What does it cost to align the spins of Rn³⁴⁺?

Rn³⁴⁺ (tellurium-like radon) has 52 electrons and a fixed nucleus, with H = Σᵢ(−½∇ᵢ² − 86/rᵢ) + W (continuum, nonrelativistic, atomic units), where W sums 1/rᵢⱼ over 1326 pairs. Bound the lowest energy E(S) at total spin S = 0, 4, 8, 12, 16, 20, 21, 25 and 26, and compare it with the ground state's, E₀.

Bounds, including those on the percentage cost of full polarization, are rounded outwards (lower ones down, upper ones up). Gaps and percentages come from the printed numbers.

The Hartree–Fock determinant [Kr] 4d¹⁰ 4f⁶ ⁷F gives E₀ ≤ −21259. A multiplet of spin S or more has a component with 26 + S electrons up and 26 − S down, which fill levels separately. Without W, shell n holds n² of each at −3698/n²:

S | up, by shell | down, by shell | Σ 1/(2n²) | E(S) ≥
0 | 1 + 4 + 9 + 12 | 1 + 4 + 9 + 12 | 15/4 | −27735
4 | 1 + 4 + 9 + 16 | 1 + 4 + 9 + 8 | 15/4 | −27735
8 | 1 + 4 + 9 + 16 + 4 | 1 + 4 + 9 + 4 | 741/200 | −27403
12 | 1 + 4 + 9 + 16 + 8 | 1 + 4 + 9 | 183/50 | −27070
16 | 1 + 4 + 9 + 16 + 12 | 1 + 4 + 5 | 1583/450 | −26018
20 | 1 + 4 + 9 + 16 + 16 | 1 + 4 + 1 | 1519/450 | −24966
21 | 1 + 4 + 9 + 16 + 17 | 1 + 4 | 167/50 | −24703
25 | 1 + 4 + 9 + 16 + 21 | 1 | 73/25 | −21597
26 | 1 + 4 + 9 + 16 + 22 | 0 | 61/25 | −18047

This already excludes S = 26 for the ground state. Smearing the 52 electrons to Gaussians of width s lowers their repulsion, and their difference from a screening charge (charges q shaped like exp(−r²/a²)) has a positive Coulomb energy. Dropping that square gives Onsager's inequality W ≥ Σᵢu(rᵢ) − D, with u(r) = maxₛ[Σq erf(r/√(a² + s²))/r − 1/(√(2π)s)] and D = ΣΣqq′/√(π(a² + a′²)). That leaves independent electrons, whose lowest levels we add up. In −½∇² − 86/r + u with no condition on the spin, (q, a) = (1.6, 0.017), (5.7, 0.047), (15.8, 0.12), (28.7, 0.31) gives D ≤ 5750.48 and, per electron, the lower bounds 1s² −3283.62, 2s² −604.39, 2p⁶ −586.71, 3s² −183.97, 3p⁶ −175.21, 3d¹⁰ −158.49, 4s² −75.07, 4p⁶ −71.02, 4d¹⁰ −63.44, 4f⁶ −53.32, so E₀ ≥ −15830.96 − 5750.48 ≥ −21582.

Refitting the screening for each S, and taking a determinant of that spin, brackets each excitation energy:

S | determinant | E(S) ≤ | E(S) ≥ | E(S) − E₀
0 | [Kr] 4d¹⁰ 4f⁶ | −21259 | −21582 | 0 to 323
4 | [Kr] 4d⁹ 4f⁷ | −21250 | −21572 | 0 to 332
8 | [Kr] 4d⁵ 4f⁷ 5s 5p³ | −21157 | −21470 | 0 to 425
12 | [Ar] 3d¹⁰ 4s 4p³ 4d⁵ 4f⁷ 5s 5p³ 5d⁴ | −21011 | −21313 | 0 to 571
16 | [Ar] 3d⁶ 4s 4p³ 4d⁵ 4f⁷ 5s 5p³ 5d⁵ 5f³ | −20484 | −20762 | 497 to 1098
20 | [Ne] 3s² 3p³ 3d⁵ 4s 4p³ 4d⁵ 4f⁷ 5s 5p³ 5d⁵ 5f⁷ | −19873 | −20123 | 1136 to 1709
21 | [Ne] 3s 3p³ 3d⁵ 4s 4p³ 4d⁵ 4f⁷ 5s 5p³ 5d⁵ 5f⁷ 5g | −19700 | −19942 | 1317 to 1882
25 | 1s² 2s 2p³ 3s 3p³ 3d⁵ 4s 4p³ 4d⁵ 4f⁷ 5s 5p³ 5d⁵ 5f⁷ 5g⁵ | −17269 | −17454 | 3805 to 4313
26 | 1s 2s 2p³ 3s 3p³ 3d⁵ 4s 4p³ 4d⁵ 4f⁷ 5s 5p³ 5d⁵ 5f⁷ 5g⁶ | −13925 | −14078 | 7181 to 7657

Here are the certificates for four of these rows. For S = 12, (q, a) = (2.2, 0.019), (8, 0.06), (22, 0.16), (19.6, 0.45) and D ≤ 5407.74 (the unrounded sum of self-energies near 102, 426, 1207, 341 and cross terms near 316, 339, 108, 1162, 390, 1019). For S = 16, (q, a) = (2.2, 0.019), (8, 0.059), (20, 0.17), (21.6, 0.48) and D ≤ 4946.86 (the unrounded sum of self-energies near 102, 433, 939, 388 and cross terms near 320, 290, 112, 1003, 403, 957). For S = 21, (q, a) = (2.2, 0.019), (8.5, 0.061), (16, 0.18), (25.2, 0.49) and D ≤ 4504.32 (the unrounded sum of self-energies near 102, 473, 567, 517 and cross terms near 330, 219, 128, 807, 489, 872). For S = 26, (q, a) = (1.7, 0.027), (5.7, 0.076), (15.2, 0.19), (29.3, 0.47) and D ≤ 3698.80 (the unrounded sum of self-energies near 42.7, 171, 485, 729 and cross terms near 136, 152, 119, 478, 396, 991). Lower bounds on the filled levels:

subshell | S = 12 | S = 16 | S = 21 | S = 26
1s | 1↑ 1↓ −3293.35 | 1↑ 1↓ −3311.64 | 1↑ 1↓ −3331.97 | 1↑ −3426.30
2s | 1↑ 1↓ −613.11 | 1↑ 1↓ −630.02 | 1↑ 1↓ −647.33 | 1↑ −694.37
2p | 3↑ 3↓ −595.73 | 3↑ 3↓ −613.13 | 3↑ 3↓ −631.11 | 3↑ −685.44
3s | 1↑ 1↓ −191.40 | 1↑ 1↓ −201.85 | 1↑ −213.06 | 1↑ −231.24
3p | 3↑ 3↓ −182.75 | 3↑ 3↓ −193.75 | 3↑ −205.53 | 3↑ −225.86
3d | 5↑ 5↓ −166.20 | 5↑ 1↓ −178.73 | 5↑ −191.87 | 5↑ −215.21
4s | 1↑ −80.19 | 1↑ −84.69 | 1↑ −89.49 | 1↑ −95.66
4p | 3↑ −76.19 | 3↑ −80.83 | 3↑ −85.82 | 3↑ −92.59
4d | 5↑ −68.76 | 5↑ −73.76 | 5↑ −79.19 | 5↑ −86.57
4f | 7↑ −59.01 | 7↑ −64.50 | 7↑ −70.78 | 7↑ −77.99
5s | 1↑ −42.18 | 1↑ −43.90 | 1↑ −45.61 | 1↑ −47.69
5p | 3↑ −40.28 | 3↑ −42.02 | 3↑ −43.77 | 3↑ −46.02
5d | 4↑ −36.83 | 5↑ −38.64 | 5↑ −40.47 | 5↑ −42.81
5f | empty | 3↑ −34.37 | 7↑ −36.30 | 7↑ −38.31
5g | empty | empty | 1↑ −31.68 | 6↑ −32.83

So E(12) ≥ −15904.57 − 5407.74 ≥ −21313, E(16) ≥ −15814.43 − 4946.86 ≥ −20762, E(21) ≥ −15437.67 − 4504.32 ≥ −19942 and E(26) ≥ −10379.02 − 3698.80 ≥ −14078. As −20762 > −21259, every ground state of Rn³⁴⁺ has S ≤ 15. S = 12 is not excluded: its determinant is 248 above the best one, but its gap is 302. Between neighbouring rows the bounds prove E(12) < E(16), E(16) < E(20), E(21) < E(25) and E(25) < E(26).

Each gap, split by evaluating the steps in the determinant, against its exchange energy X (uncertified):

S | gap | smearing loss | dropped square | the rest | X | gap/X
0 | 323 | 142 | 178 | 3 | 340 | 0.95
4 | 322 | 141 | 179 | 2 | 341 | 0.94
8 | 313 | 137 | 174 | 2 | 336 | 0.93
12 | 302 | 131 | 168 | 3 | 336 | 0.90
16 | 278 | 120 | 155 | 3 | 322 | 0.86
20 | 250 | 106 | 142 | 2 | 315 | 0.79
21 | 242 | 102 | 138 | 2 | 315 | 0.77
25 | 185 | 75 | 108 | 2 | 292 | 0.63
26 | 153 | 57 | 95 | 1 | 271 | 0.56

From S = 0 to 26 the antiparallel pairs, which no Fermi hole keeps apart, go from 676 to 0, and the smearing loss from 42% to 21% of X. Full polarization costs between 33.7% and 35.5% of the total binding energy.